An exciton in one subband of a thick well

The attraction v is the mean of 1/√(r² + z²) over a Gaussian separation z with standard deviation w = 2. In excitonic units the relative motion in the continuum plane has H = −½∇² + V, with V = −v. Enclose E, the second level with angular momentum m = 0.

Bounds are rounded outwards (lower ones down, upper ones up), and coefficients so as to lower each tangent and raise the parabola. Gaps and percentages come from the printed numbers.

Near 0, v ≈ 0.3989 ln(4.239/r), and far out v ≈ 1/r − 2/r³. Since V ≥ −1/r, the Coulomb level with one node, n = 3/2, gives E ≥ −1²/(2·1.5²) = −2/9. V is convex in 1/r, so it lies above its tangent at r = 3.2, −0.0504 − 0.7199/r. Hence E ≥ −0.0504 − 0.7199²/(2·1.5²) ≥ −0.1656. V is concave in r², so it lies below the parabola −0.1527 + 0.0005496r² that touches at r = 9.5. Its frequency is ω = √0.0010992, so E ≤ −0.1527 + 3ω ≤ −0.0532.

Some values, each from the unrounded v:
r | r·v | V | tangent | parabola
0.2 | 0.244 | −1.22 | −3.65 | −0.153
0.6 | 0.479 | −0.798 | −1.25 | −0.153
2 | 0.790 | −0.395 | −0.410 | −0.151
3 | 0.870 | −0.290 | −0.290 | −0.148
5 | 0.938 | −0.188 | −0.194 | −0.139
6 | 0.954 | −0.159 | −0.170 | −0.133
10 | 0.982 | −0.0982 | −0.122 | −0.0977
20 | 0.995 | −0.0498 | −0.0864 | 0.0671
30 | 0.998 | −0.0333 | −0.0744 | 0.342

Temple's E ≥ ⟨H⟩ − variance/(ρ − ⟨H⟩) needs a floor ρ under all but two levels of m = 0. The tangent at r = 7, with n = 5/2, gives −0.0088 − 0.9038²/(2·2.5²) ≥ −0.0742. That is used as ρ.

Lehmann's and Ritz's bounds from (1 + αr)exp(−αr), with a geometric sequence of α chosen afresh in each row. The moments (uncertified) are Ritz's, and the variance is that of the mixture with the highest Temple bound. Gaps are relative to the binding at the best upper bound.
functions | first α | ratio | ⟨r⟩ | ⟨v⟩ | variance | lower | upper | gap/binding | seconds, given the α
2 | 0.46 | 1.3 | 6.38 | 0.192 | 3.0e-4 | −0.1208 | −0.1129 | 0.070 | 0.03
3 | 0.33 | 2 | 7.13 | 0.177 | 1.6e-4 | −0.1162 | −0.1119 | 0.038 | 0.02
4 | 0.4 | 1.5 | 6.58 | 0.188 | 1.0e-4 | −0.1155 | −0.1129 | 0.023 | 0.02
6 | 0.4 | 1.5 | 6.53 | 0.189 | 2.6e-5 | −0.11362 | −0.11303 | 0.0052 | 0.03
9 | 0.4 | 1.5 | 6.52 | 0.189 | 4.0e-6 | −0.113130 | −0.113045 | 7.5e-4 | 0.04
13 | 0.2 | 1.5 | 6.49 | 0.190 | 6.9e-7 | −0.113077 | −0.113060 | 1.5e-4 | 0.1
18 | 0.08 | 1.5 | 6.49 | 0.190 | 3.2e-8 | −0.11306276 | −0.11306194 | 7.3e-6 | 0.08

So −0.11306276 ≤ E ≤ −0.11306194. Half of the variance comes from r < 0.11 with two functions, and from r < 0.0014 with 18. Relative to the binding energy, the earlier lower bounds fall short of the best upper one by 96.5% (Coulomb) and 46% (tangent).

Varying w:
w | tangent | parabola | lower | upper
0.7 | −0.2066 | −0.0551 | −0.14918 | −0.14916
1.4 | −0.1828 | −0.0543 | −0.12588 | −0.12586
2 | −0.1656 | −0.0532 | −0.11307 | −0.11306
2.8 | −0.1474 | −0.0515 | −0.10079 | −0.10077
5.6 | −0.1086 | −0.0455 | −0.07604 | −0.07602